Foreseeing from small pieces where a 2-RDM bound needs help: 10 electrons in 9 orbitals of biacetyl with its C2–C4 bond stretched to 1.75 Å

Biacetyl (C₄H₆O₂, SMILES CC(=O)C(C)=O, with its heavy atoms numbered from the left), with its C2–C4 bond stretched from 1.54 to 1.75 Å. Bond lengths in Å: C1–C2 1.49; C2–O3, C4–O6 1.21. We keep 10 electrons in 9 localized RHF/6-31G* orbitals, and freeze the other 36. Filled in the mean field: 1 = σ(C1–C2), 2 = σ(C2–C4), 3 = π(C2–O3), 4 = π(C4–O6), 5 = p(O6). Empty: 6 = π*(C2–O3), 7 = π*(C4–O6), 8 = σ*(C2–C4), 9 = σ*(C1–C2).

H = Σ h_pq E_pq + ½ Σ (pq|rs)(E_pq E_rs − δ_qr E_ps), where E_pq = a_p†a_q + b_p†b_q, and a and b annihilate up and down electrons. Our bounds are for this finite model, defined by these rounded integrals, with h_pq = h_qp, (pq|rs) = (qp|rs) = (rs|pq) and all others zero. Repulsion integrals under 15 were replaced by their mean field. All energies are in millihartree.
h11 = −3831, h22 = −4055, h33 = −3194, h44 = −3715, h55 = −3747, h66 = −3150, h77 = −3305, h88 = −3377, h99 = −2750, h12 = −134, h13 = 1, h14 = 6, h15 = −1, h18 = −71, h19 = 363, h23 = −2, h24 = −2, h25 = 79, h28 = −83, h29 = 52, h34 = −15, h35 = 2, h36 = −327, h37 = −9, h45 = −1, h46 = 32, h47 = 144, h58 = −12, h67 = −58, h68 = 5, h69 = −1, h78 = −5, h79 = −22, h89 = 40
(11|11) = 726, (11|22) = 387, (11|33) = 352, (11|44) = 206, (11|55) = 203, (11|66) = 455, (11|77) = 225, (11|88) = 391, (11|99) = 643, (22|22) = 652, (22|33) = 334, (22|44) = 334, (22|55) = 297, (22|66) = 418, (22|77) = 418, (22|88) = 586, (22|99) = 381, (33|33) = 592, (33|44) = 178, (33|55) = 168, (33|66) = 524, (33|77) = 204, (33|88) = 351, (33|99) = 357, (44|44) = 592, (44|55) = 587, (44|66) = 204, (44|77) = 524, (44|88) = 351, (44|99) = 200, (55|55) = 743, (55|66) = 194, (55|77) = 486, (55|88) = 324, (55|99) = 196, (66|66) = 564, (66|77) = 234, (66|88) = 426, (66|99) = 449, (77|77) = 564, (77|88) = 426, (77|99) = 220, (88|88) = 576, (88|99) = 389, (99|99) = 624
(16|16) = 31, (18|18) = 18, (19|19) = 149, (26|26) = 26, (27|27) = 26, (28|28) = 152, (29|29) = 17, (36|36) = 151, (45|45) = 27, (47|47) = 151, (58|58) = 29, (68|68) = 23, (69|69) = 26, (78|78) = 23, (89|89) = 22
(11|18) = −19, (11|19) = −25, (11|25) = 17, (11|28) = 97, (11|29) = −35, (11|36) = 95, (11|47) = 21, (11|58) = 31, (22|12) = 24, (22|18) = 36, (22|19) = −82, (22|36) = 81, (22|47) = 81, (22|58) = 48, (33|19) = −71, (33|25) = 17, (33|28) = 75, (33|36) = −97, (33|37) = −21, (33|46) = 15, (33|47) = 26, (33|58) = 29, (33|89) = 38, (44|18) = 17, (44|19) = −16, (44|25) = −21, (44|28) = −75, (44|36) = 26, (44|37) = 15, (44|46) = −21, (44|47) = −97, (44|58) = −46, (44|89) = −16, (55|25) = −21, (55|28) = −55, (55|36) = 25, (55|46) = −20, (55|47) = −152, (55|58) = −86, (55|89) = −15, (66|12) = 17, (66|19) = −104, (66|25) = 22, (66|28) = 109, (66|37) = −17, (66|46) = 16, (66|47) = 30, (66|58) = 38, (66|89) = 25, (77|18) = 23, (77|19) = −25, (77|25) = −19, (77|28) = −109, (77|36) = 30, (77|37) = 16, (77|46) = −17, (77|89) = −17, (88|12) = 16, (88|18) = 26, (88|19) = −89, (88|29) = 15, (88|36) = 69, (88|47) = 69, (88|58) = 41, (99|18) = −17, (99|25) = 18, (99|28) = 99, (99|29) = −27, (99|36) = 82, (99|47) = 21, (99|58) = 31
(12|19) = −18, (12|28) = 15, (13|16) = 17, (13|69) = −15, (16|26) = 17, (16|69) = −26, (19|28) = −40, (19|36) = −32, (19|89) = −16, (23|26) = 15, (24|27) = 15, (25|28) = 25, (26|68) = 23, (27|78) = −23, (28|36) = 31, (28|47) = −31, (28|89) = 17, (45|57) = −16, (47|58) = 49

We want to raise a lower bound on the energy E of the lowest singlet. In a large molecule, trying every condition would be too slow. Can small pieces of it, as in the method of increments, tell us which to add? The variational 2-RDM (two-electron reduced density matrix) lower bound, or bootstrap, is a semidefinite program. Its unknowns are the one- and two-body moments (expectation values), and it minimizes ⟨H⟩ under conditions that the true state meets. The moments that it finds, the minimizer, need not be those of any state. They can be taken real, and averaged over spin rotations. We start with the sum rules ⟨N⟩ = 10, ⟨E_pq N⟩ = 10⟨E_pq⟩ and ⟨S²⟩ = 0, and with ⟨O†O⟩ ≥ 0 for every O that removes two electrons (the P condition), adds two (Q) or moves one (G). At each step we try several further conditions, and keep the cheapest that gains at least two thirds as much as the best.

For orbital 1, say, n1 = E11, m1 = 2 − n1, S1 is its spin, and z1, s1 and d1 project on zero, single and double occupation. A configuration lists the number of electrons in each orbital. The upper bound comes from a truncated configuration-interaction (CI) trial state, here multireference CISD (up to two electrons moved from 222220000, 220222000 or 222020200), at −21741.651. Its main configurations, with their weights rounded down, are 222220000 92.1%, 220222000 2.5%, 222020200 2.4%, 202220020 0.90%, 022220002 0.48%, 222110110 0.40%. We build several such states with the help of full CI, which is affordable here, and pick one with a small error. Full CI also guides the search, by showing how much is left to gain. Numbers are computed in floating point unless they are called proved. Proved bounds are rounded outwards. Unproved energies and gains can be off by 1 in their last digit, as we round them so that they add up. Working uses the printed numbers, an expectation value given without working uses the unrounded moments, and a 0 may be a small number rounded.

We group each empty orbital with the filled one with which it has the largest exchange integral (pq|pq), which gives {1,9}, {2,8}, {3,6}, {4,7} and {5}. A piece is a few of these groups, with the other orbitals frozen at their mean-field occupations. P, Q and G are exact for two electrons or two holes, so the error starts with pairs of groups. We compare them with the lowest singlet of each such piece that has two to four empty orbitals.
piece | filled orbitals | largest integral that excites both | gap
{1,2,8,9} | σ(C1–C2) and σ(C2–C4) | (19|28) = −40 | 0.507
{1,3,6,9} | σ(C1–C2) and π(C2–O3) | (19|36) = −32 | 1.049
{1,4,7,9} | σ(C1–C2) and π(C4–O6) | none | 0.007
{2,3,6,8} | σ(C2–C4) and π(C2–O3) | (28|36) = 31 | 0.870
{2,4,7,8} | σ(C2–C4) and π(C4–O6) | (28|47) = −31 | 0.879
{3,4,6,7} | π(C2–O3) and π(C4–O6) | none | 0.023
If these errors simply added, the whole bound's would be 3.335.

Step 1. P, Q and G give −21751.611, which leaves a gap of 9.960. We show a few of the moments, rounded, in units of 10⁻⁴. We mostly pick ones that differ a lot from the trial state's, or that a test below depends on.
moment | meaning | trial state | minimizer
d8 | σ*(C2–C4) doubly occupied | 101 | 132
m3n7 | holes in π(C2–O3) times electrons in π*(C4–O6) | 33 | 462
m4n6 | holes in π(C4–O6) times electrons in π*(C2–O3) | 33 | 450
n6n7 | electrons in π*(C2–O3) times electrons in π*(C4–O6) | 33 | 557
S5·S8 | spin correlation of p(O6) and σ*(C2–C4) | −36 | −53
E91² | a pair from σ(C1–C2) to σ*(C1–C2) | −1412 | −1605
E74E85 | electrons from π(C4–O6) to π*(C4–O6) and from p(O6) to σ*(C2–C4) | −1234 | −1657
Against the trial state, the minimizer changes the terms of H that move no electrons by +18.32. Among the others, it saves most on moving two electrons from π(C4–O6) and p(O6) to π*(C4–O6) and σ*(C2–C4) (−4.14), then a pair from σ(C1–C2) to σ*(C1–C2) (−2.88), then a pair from σ(C2–C4) to σ*(C2–C4) (−2.37).
With K = n6 + n7 + n8 + n9 electrons excited, ⟨K(K − 1)⟩/⟨K⟩ would be 1 for double excitations alone. It is 1.08 in the trial state and 2.46 in the minimizer, whose excitations come in larger bunches.

To find the numbered tests, we scan thousands of simple inequalities at the minimizer, and pick a few that it breaks, favouring short ones with a large estimated gain.

(1) The spin of σ*(C2–C4) can't pair fully with σ(C2–C4) and p(O6) at once. They have spin j ≤ 1, and its product with a spin ½ is at least −(j + 1)/2. So S8·(S2 + S5) ≥ −s8.
⟨s8 + S2·S8 + S5·S8⟩ = 49 + (−16) + (−53) = −20, which is impossible. The trial state gives 19.7.

(2) The spin of p(O6) can couple to σ*(C2–C4) only while that holds one electron, and S5·S8 is −¾ in a singlet and ¼ in a triplet. So S5·S8 ≥ −¾ s8.
⟨¾ s8 + S5·S8⟩ = ¾(49) + (−53) = −16.25, which is impossible. The trial state gives 21.5.

Erdahl's T1 condition is ⟨O†O + OO†⟩ ≥ 0 for any sum O of products of three annihilators. The three-body terms cancel. T2 is like T1, but for products of a creator followed by two annihilators. Braces limit O to some orbitals. Doublet or quartet limits O to that spin. We can ask that a few orbitals have a positive reduced density matrix, with only the electron numbers and spins that the other orbitals can complete. Its higher moments are new unknowns, shared with any other condition on those orbitals.
A condition's cost is its number of Lagrange multipliers: one for an equation or inequality, and r(r + 1)/2 for each spin block with r rows, which makes 10044 for P, Q and G. Its gain is the rise in the bound when we add it and solve again. Its gain in its piece is defined in the same way, for the piece made of its own orbitals, with the conditions kept so far that lie there.
condition | cost | gain in its piece | gain
T1 on {1,2,8,9} | 220 | 0.478 | 0.570
quartet T2 on {1,4,7,9} | 300 | 0.000 | 0.070
quartet T2 on {2,3,6,8} | 300 | 0.835 | 0.436
density matrix of {1,3,6,9} | 945 | 1.049 | 0.942
density matrix of {2,4,7,8} | 945 | 0.879 | 1.424
density matrix of {3,4,6,7} | 945 | 0.023 | 0.792
We keep the density matrix of {2,4,7,8}, and the gap falls to 8.536.

Step 2.
moment | meaning | trial state | minimizer
d8 | σ*(C2–C4) doubly occupied | 101 | 127
z2 | σ(C2–C4) empty | 101 | 133
m2n6 | holes in σ(C2–C4) times electrons in π*(C2–O3) | 34 | 417
n6n7 | electrons in π*(C2–O3) times electrons in π*(C4–O6) | 33 | 372
E74E85 | electrons from π(C4–O6) to π*(C4–O6) and from p(O6) to σ*(C2–C4) | −1234 | −1532
⟨K(K − 1)⟩/⟨K⟩ is 2.09, against 1.08 in the trial state.

The negative eigenvalues of the whole T1 matrix, over spin orbitals, add up to −2987 in those units, with most weight on products of the orbitals 268 (8%), 278 (6%), 347 (5%) and 248 (4%). Those of T2 add up to −13950, led by 3†28 (3%), 3†26 (2%), 6†36 (2%) and 3†19 (2%).

(3) An odd number of electrons in p(O6) leaves a net spin. With Y = m5 − 1 and T = 2 S2 + S5 + 2 S8, Y + 2Tz is odd, so its square is at least 1, and averaging over rotations gives 3Y² + 4T² ≥ 3.
⟨Y²⟩ = ⟨1 − m5 + 2 z5⟩ = 10000 − 120 + 2(9) = 9898
⟨T²⟩ = ⟨3 s2 + ¾ s5 + 3 s8 + 4 S2·S5 + 8 S2·S8 + 4 S5·S8⟩ = 3(36) + ¾(103) + 3(58) + 4(16) + 8(−24) + 4(−49) ≈ 35
⟨3Y² + 4T² − 3⟩ = 3(9898) + 4(35) − 30000 = −166, which is impossible. The trial state gives 49.

(4) W = 2 S5·S8 + S2·S8 vanishes unless σ*(C2–C4) has an unpaired electron. If only orbital 5 has one too, W ≥ −3/2, and if only 2 has, W ≥ −¾. If both have, W is ¾ in the quartet and −¾ ± ½√3 in the doublets. So, rounding down, W ≥ −(13/8) s8.
⟨(13/8) s8 + 2 S5·S8 + S2·S8⟩ = (13/8)(58) + 2(−49) + (−24) = −27.75, which is impossible. The trial state gives 32.

T2′ extends T2 by letting each of its two squares add its own single annihilators, on any of the same orbitals, to O.
condition | cost | gain in its piece | gain
T1 on {1,2,8,9} | 220 | 0.478 | 0.565
T1 on {2,3,6,8} | 220 | 0.835 | 0.353
T1 on {3,4,6,7} | 220 | 0.015 | 0.252
quartet T2 on {2,4,7,8} | 300 | 0.000 | 0.000
density matrix of {1,3,6,9} | 945 | 1.049 | 0.824
quartet T2 on {1,4,5,7,9} | 1275 | 0.000 | 0.066
T2′ on {1,4,7,9} | 2928 | 0.007 | 0.035
We keep T1 on {1,2,8,9}, and the gap falls to 7.971.

Step 3.
moment | meaning | trial state | minimizer
m2m3 | holes in σ(C2–C4) times holes in π(C2–O3) | 22 | 329
m2n6 | holes in σ(C2–C4) times electrons in π*(C2–O3) | 34 | 425
m2n8 | holes in σ(C2–C4) times electrons in σ*(C2–C4) | 419 | 533
m3n7 | holes in π(C2–O3) times electrons in π*(C4–O6) | 33 | 360
E74E85 | electrons from π(C4–O6) to π*(C4–O6) and from p(O6) to σ*(C2–C4) | −1234 | −1525
⟨K(K − 1)⟩/⟨K⟩ is 2.09, against 1.08 in the trial state.

(5) This tests the amplitude for moving an electron from σ*(C2–C4) to σ*(C1–C2) with the T2 operators u = E38a2, v = E39a2 and w = E68a2, writing (u,v) for ⟨u†v + vu†⟩.
(u,u) = ⟨m2 − ½ m2m3 − ½ m2n8 + ½ m3n8 − 2 S3·S8⟩ = 299 − ½(329) − ½(533) + ½(229) − 2(14) = −45.5, which is already impossible
(v,v) = ⟨m2 − ½ m2m3 − ½ m2n9 + ½ m3n9 − 2 S3·S9⟩ = 299 − ½(329) − ½(80) + ½(122) − 2(5) = 145.5
(w,w) = ⟨n8 + ½ m2n6 − ½ m2n8 − ½ n6n8 − 2 S6·S8⟩ = 310 + ½(425) − ½(533) − ½(306) − 2(13) = 77
(u,v) = ⟨−½ E98m2 + E93E38⟩ = −½(−16) + 57 = 65
(u,w) = ⟨½ E63m2 + E83E68⟩ = ½(11) + 25 = 30.5
(v,w) = ⟨E93E68⟩ = 16
For O = 3u − v − w, (O,O) = 9(−45.5) + 145.5 + 77 − 6(65) − 6(30.5) + 2(16) = −728, which is impossible. The trial state gives 511.

From here on, if no candidate gains much, we also try T2′ on one or two pieces of three groups, which we pick by an estimate on the whole molecule.
condition | cost | gain in its piece | gain
T1 on {1,3,6,9} | 220 | 1.030 | 0.319
quartet T2 on {1,2,8,9} | 300 | 0.000 | 0.374
quartet T2 on {1,4,7,9} | 300 | 0.000 | 0.050
quartet T2 on {2,3,6,8} | 300 | 0.835 | 0.290
quartet T2 on {2,4,7,8} | 300 | 0.000 | 0.000
T1 on {1,2,5,8,9} | 875 | 0.060 | 0.503
density matrix of {1,3,6,9} | 945 | 1.049 | 0.651
quartet T2 on {2,4,5,7,8} | 1275 | 0.069 | 0.952
T2′ on {3,4,6,7} | 2928 | 0.023 | 0.451
T2′ on {2,4,5,7,8} | 10455 | 0.206 | 1.425
T2′ on {1,2,3,6,8,9} | 30201 | 2.777 | 3.578
We keep T2′ on {1,2,3,6,8,9}, and the gap falls to 4.393.

Step 4.
moment | meaning | trial state | minimizer
m3n7 | holes in π(C2–O3) times electrons in π*(C4–O6) | 33 | 296
m4n6 | holes in π(C4–O6) times electrons in π*(C2–O3) | 33 | 273
n6n7 | electrons in π*(C2–O3) times electrons in π*(C4–O6) | 33 | 291
E82² | a pair from σ(C2–C4) to σ*(C2–C4) | −1935 | −2022
E74E85 | electrons from π(C4–O6) to π*(C4–O6) and from p(O6) to σ*(C2–C4) | −1234 | −1457
Against the trial state, the minimizer changes the terms of H that move no electrons by +10.73. Among the others, it saves most on moving two electrons from π(C4–O6) and p(O6) to π*(C4–O6) and σ*(C2–C4) (−2.19), then a pair from σ(C2–C4) to σ*(C2–C4) (−1.32), then an electron from π*(C2–O3) to π*(C4–O6) (−1.04).
⟨K(K − 1)⟩/⟨K⟩ is 1.60, against 1.08 in the trial state.

The negative eigenvalues of T1 add up to −1331, led by 278 (9%), 346 (7%), 149 (6%) and 347 (6%). Those of T2 add up to −5306, led by 7†19 (2%), 7†36 (2%), 4†28 (2%) and 7†47 (2%).

(6) An odd number of electrons in π(C2–O3), π(C4–O6), π*(C2–O3) and π*(C4–O6) leaves a net spin. With Y = m3 + m4 − n6 − n7 + 1 and T = S3 + S4 + S6 + S7, Y + 2Tz is odd, so 3Y² + 4T² ≥ 3.
⟨Y²⟩ = ⟨1 + 3 m3 + 3 m4 − n6 − n7 + 2 z3 + 2 z4 + 2 d6 + 2 d7 + 2 m3m4 − 2 m3n6 − 2 m3n7 − 2 m4n6 − 2 m4n7 + 2 n6n7⟩ = 9907
⟨T²⟩ = ⟨¾ s3 + ¾ s4 + ¾ s6 + ¾ s7 + 2 S3·S4 + 2 S3·S6 + 2 S3·S7 + 2 S4·S6 + 2 S4·S7 + 2 S6·S7⟩ = 28
⟨3Y² + 4T² − 3⟩ = 3(9907) + 4(28) − 30000 = −167, which is impossible. The trial state gives 9.3.

condition | cost | gain in its piece | gain
T1 on {1,3,6,9} | 220 | 1.030 | 0.000
T1 on {2,3,6,8} | 220 | 0.835 | 0.002
quartet T2 on {1,2,8,9} | 300 | 0.000 | 0.000
quartet T2 on {3,4,6,7} | 300 | 0.015 | 0.415
T1 on {3,4,5,6,7} | 875 | 0.012 | 0.227
quartet T2 on {1,2,5,8,9} | 1275 | 0.090 | 0.357
T2′ on {1,4,7,9} | 2928 | 0.007 | 0.037
T2′ on {2,4,7,8} | 2928 | 0.000 | 0.000
T2′ on {2,4,5,7,8} | 10455 | 0.206 | 1.025
T2′ on {1,3,4,6,7,9} | 30201 | 1.305 | 0.701
The last addition has cut the gain of T1 on {1,3,6,9} from 0.319 to 0.000. We keep T2′ on {2,4,5,7,8}, and the gap falls to 3.368.

At two of the four steps, a condition with the largest gain in its piece also gained most in the whole. These four additions cost 41821. Leaving out each addition in turn would lose 0.000, 0.000, 3.178 and 1.025. So the density matrix of {2,4,7,8}, for one, could now be dropped. For comparison, P, Q and G would leave 3.698 with all of T1 at a cost of 32490, or 1.266 with all of T2′ at a cost of 332028.

For the conditions that we kept, the Lagrange multipliers write H as a constant plus terms with nonnegative expectation values (a sum-of-squares certificate, too long to print). Rounding them and the trial state, checking in exact arithmetic and rounding the result outwards proves −21745.019 ≤ E ≤ −21741.650.
Evaluating the certificate in the trial state shows where the remaining gap is, rounded so as to add up: 0.191 in P, 0.271 in Q, 1.713 in G, 0.013 in the density matrix of {2,4,7,8}, 0.682 in T2′ on {1,2,3,6,8,9} and 0.498 in T2′ on {2,4,5,7,8}. The other condition has under 0.001. Full CI gives −21742.749, so 1.098 of the gap is the trial state's own error.